Weighted clusters for the spin-1/2 Heisenberg model in a field on a modulated square lattice, J = (1, 0.3, 0.4, 0.2), h = 1

Spins 1/2 sit on an infinite square lattice with a periodic pattern of couplings. Its 2D cell has four sites (A1, A2, B1, B2), and A2(0,−1) is A2 shifted by (0,−1) cells. Each cell's eight bonds form four symmetry classes:
class 1, J₁ = 1: A1–A2, A1–A2(0,−1) (making chains)
class 2, J₂ = 0.3: A1–B1, A2–B2(1,0) (making dimers)
class 3, J₃ = 0.4: B1–B2, B1–B2(0,−1) (making chains)
class 4, J₄ = 0.2: A1–B1(1,0), A2–B2 (making dimers)
H = Σ J Sᵢ·Sⱼ − h Σ Sᶻᵢ counts each bond once, with h = 1 and ħ = 1. Bound the ground-state energy per site, e.

Bounds are rounded outwards (lower ones down, upper ones up), and the levels in the term-by-term sum down. Unless stated otherwise, gaps and percentages come from the printed numbers.

Let c₁, c₂, c₃, c₄ be the means of ⟨S·S⟩ over each class and m(A), m(B) those of ⟨Sᶻ⟩ over each letter's sites. Then e = 0.5 c₁ + 0.15 c₂ + 0.2 c₃ + 0.1 c₄ − 0.5 m(A) − 0.5 m(B). Let each bond take the field 0.4 |J| from an A site and (10/13)|J| from a B site. One bond splits by its total Sᶻ, with levels −0.75, 0.25, −0.15, 0.65 in class 1; −0.075 ± √(0.15² + (18/325)²), −261/2600, 651/2600 in class 2; −0.3, 0.1, −27/130, 53/130 in class 3; −0.05 ± √(0.1² + (12/325)²), −87/1300, 217/1300 in class 4. Term by term, e ≥ −(1/2) × 0.75 − (1/2) × 0.2349 − (1/2) × 0.3 − (1/2) × 0.1566 > −0.7208.

Any state bounds e from above. These repeat a unit along the given cell vectors, perhaps with commuting or disjoint gates on top, so that interval arithmetic can evaluate them on the infinite lattice.
optimized unit | repeated by | e ≤
four unentangled spins | (1,0) (0,1) | −0.3857
four spins with 8 commuting gates exp(−iθSᶻSᶻ), one a bond, in local axes | (1,0) (0,1) | −0.4412
one 16-site cluster | (1,0) (0,4) | −0.4438
one 16-site cluster joined by three 4-site and one 3-site gate | (2,−2) (1,1) | −0.4524

For Anderson's cluster bound, spread one cell's total couplings, 2 for c₁, 0.6 for c₂, 0.8 for c₃, 0.4 for c₄, −2 for m(A) and −2 for m(B), over the matching terms in a cluster, to make an operator W. Averaged over its symmetry copies, ⟨W⟩ = 4e in the ground state, so e ≥ λ/4 for its lowest eigenvalue λ. The weights can be tuned, and other terms added with weights that cancel over equivalent places, since neither changes that average. These are six of 50 clusters tried with tuned weights, each the best trade-off of bound and simplicity in its size range, except V, picked as a weaker contrast:
I, A1 with three of its four neighbours and two further sites: A1, B1, A2, A2(0,−1), B2, B2(0,−1)
II, A1 with three of its four neighbours and four further sites: A1, B1, A2, A2(0,−1), B2, B2(0,−1), A1(0,1), A1(0,−1)
III, A1 with three of its four neighbours and six further sites: A1, B1, A2, A2(0,−1), B2, B2(0,−1), B2(1,0), B2(1,−1), A1(0,1), A1(0,−1)
IV, a class-1 bond with its six neighbours and four further sites: A1, A2, B1, B2(1,0), B2, B1(1,0), A1(0,1), A2(0,−1), B2(0,−1), B1(1,1), A1(0,−1), A2(0,1)
V, a class-2 bond with its six neighbours and four further sites: A1, B1, A1(−1,0), B1(1,0), A2, A2(0,−1), B2, B2(0,−1), A1(0,1), A1(0,−1), B1(0,1), B1(0,−1)
VI, a class-1 bond with its six neighbours and six further sites: A1, A2, B1, B2(1,0), B2, B1(1,0), A1(0,1), A2(0,−1), B1(0,1), B2(1,−1), B2(0,−1), B1(1,1), A1(0,−1), A2(0,1)

The table has certified lower bounds on e, with the number of free weights in brackets. The gap is from a row's best bound to the best trial state's energy, relative to that energy's magnitude, 0.4524.
cluster | sites | bonds by class | equal weights | tuned weights | added pair terms | added three-site terms | gap | seconds
I | 6 | 2+1+2+2 | −0.5479 | −0.4961 (2) | none free | none free | 9.7% | 0.4
II | 8 | 4+1+2+2 | −0.5313 | −0.4764 (4) | −0.4750 (10) | −0.4748 (23) | 5.0% | 0.8
III | 10 | 4+3+2+2 | −0.5767 | −0.4716 (6) | −0.4682 (22) | −0.4674 (71) | 3.3% | 3
IV | 12 | 5+2+4+4 | −0.5104 | −0.4683 (8) | −0.4653 (38) | not run | 2.9% | 3
V | 12 | 4+3+4+4 | −0.5344 | −0.4727 (11) | −0.4676 (39) | −0.4663 (143) | 3.1% | 37
VI | 14 | 5+4+6+4 | −0.4990 | −0.4659 (11) | −0.4626 (61) | not run | 2.3% | 24
On VI, tuned weights close 71% of the gap from −0.4990 and added pair terms 7.1%.

Number the sites of IV from 1 to 12. Each row's terms share its weight evenly.
for | terms | equal weight | mean in a ground state of that W | tuned weight
c₁ | 1–2 | 0.4 | −0.207 | 0.73
c₁ | 1–8, 2–7 | 0.8 | −0.383 | 0.99
c₁ | 7–12, 8–11 | 0.8 | −0.532 | 0.28
c₂ | 1–3, 2–4 | 0.6 | −0.432 | 0.6
c₃ | 3–5, 4–6 | 0.4 | −0.325 | 0.43
c₃ | 3–9, 4–10 | 0.4 | −0.318 | 0.37
c₄ | 1–6, 2–5 | 0.2 | −0.029 | 0.31
c₄ | 7–10, 8–9 | 0.2 | −0.189 | 0.09
m(A) | 1, 2 | −2/3 | 0.150 | −1.43
m(A) | 7, 8 | −2/3 | −0.101 | −0.5
m(A) | 11, 12 | −2/3 | 0.253 | −0.07
m(B) | 3, 4 | −2/3 | −0.106 | −1.13
m(B) | 5, 6 | −2/3 | 0.404 | −0.53
m(B) | 9, 10 | −2/3 | 0.401 | −0.34
Equal weights let m(B) be −0.106 on site 3 but 0.404 on the equivalent site 5. Tuning gives these two terms the weights −0.57 and −0.27, and both means become 0.397 in a mixture of the tuned W's lowest states. For total Sᶻ = 1, 2, 3, 4, 5, W's lowest levels are −1.8207, −1.8641, −1.8732, −1.8442, −1.6929, and no other sector goes below the least of them. With these rounded weights, interval Cholesky factorization proves W ≥ −1.8733, so e ≥ −0.4684. The table's −0.4683 comes from a separate certificate, with the weights tuned to seven decimals.

That optimum still tells apart operators that the lattice makes equivalent. Added terms equalize the sets (a), (b) and (c) in turn, each the best of up to four tried, using six of the 30 further free weights.
set | added terms | mean just before its turn | weight
(a) | SˣSˣ + SʸSʸ on 1–5, 2–6 | 0.119 | −0.1
(a) | SˣSˣ + SʸSʸ on 1–9, 2–10 | 0.109 | 0
(a) | SˣSˣ + SʸSʸ on 5–7, 6–8 | 0.135 | −0.02
(a) | SˣSˣ + SʸSʸ on 9–11, 10–12 | 0.172 | 0.12
(b) | SˣSˣ + SʸSʸ on 1–10, 2–9 | −0.112 | 0.18
(b) | SˣSˣ + SʸSʸ on 5–8, 6–7 | −0.130 | −0.06
(b) | SˣSˣ + SʸSʸ on 5–12, 6–11 | −0.152 | −0.12
(c) | SˣSˣ + SʸSʸ on 1–4, 2–3 | 0.132 | −0.1
(c) | SˣSˣ + SʸSʸ on 3–8, 4–7 | 0.144 | 0.1
The 14 earlier weights are now 0.74, 1, 0.26, 0.6, 0.39, 0.41, 0.26, 0.14, −1.41, −0.52, −0.07, −1.12, −0.44, −0.44. With this rounding, W ≥ −1.8625, so e ≥ −0.4657, a gain of 0.0027. With unrounded weights, the three steps bring 64%, 30% and 6% of the gain. The table's −0.4653 comes from a separate certificate, with all 38 free weights tuned to seven decimals.

The best lower bound is the table's entry for VI with added pair terms, whose certificate isn't printed. So −0.4626 ≤ e ≤ −0.4524, which is 0.0667 to 0.0769 below the unentangled state's −0.3857. Diagonalizing 16 sites with periods (2,0) (0,2) gives an uncertified −0.4656, which the lower bound rules out for the infinite lattice.
uncertified mean | optimum of cluster VI | best trial state | difference × coefficient in e
c₁ | −0.3879 | −0.3801 | 0.0039
c₂ | −0.1274 | −0.0975 | 0.0045
c₃ | 0.0203 | 0.0488 | 0.0057
c₄ | −0.1143 | −0.0747 | 0.0040
m(A) | 0.1034 | 0.1069 | −0.0018
m(B) | 0.3809 | 0.3932 | −0.0062
The last column adds up to 0.0101, which differs from cluster VI's gap of 0.0102 owing to rounding.

Retuning cluster IV, without added terms, at other values of h gives these bounds, beside some of its uncertified means:
h | e ≥ | m(A) | m(B)
0.25 | −0.3728 | 0.02 | 0.06
0.5 | −0.3904 | 0.04 | 0.13
0.75 | −0.4196 | 0.08 | 0.24
1.25 | −0.5355 | 0.13 | 0.46
1.5 | −0.6149 | 0.18 | 0.48
2 | −0.7889 | 0.29 | 0.49
Used as a trial state at another h, the original ground state has energy e + (−0.5 m(A) − 0.5 m(B))(h − 1), which can't be below that row's bound. Since e ≤ −0.4524, h = 1.5 gives 0.5 m(A) + 0.5 m(B) ≤ (−0.6149 + 0.4524)/(−0.5) ≤ 0.325 and h = 0.75 gives 0.5 m(A) + 0.5 m(B) ≥ (−0.4196 + 0.4524)/0.25 ≥ 0.131.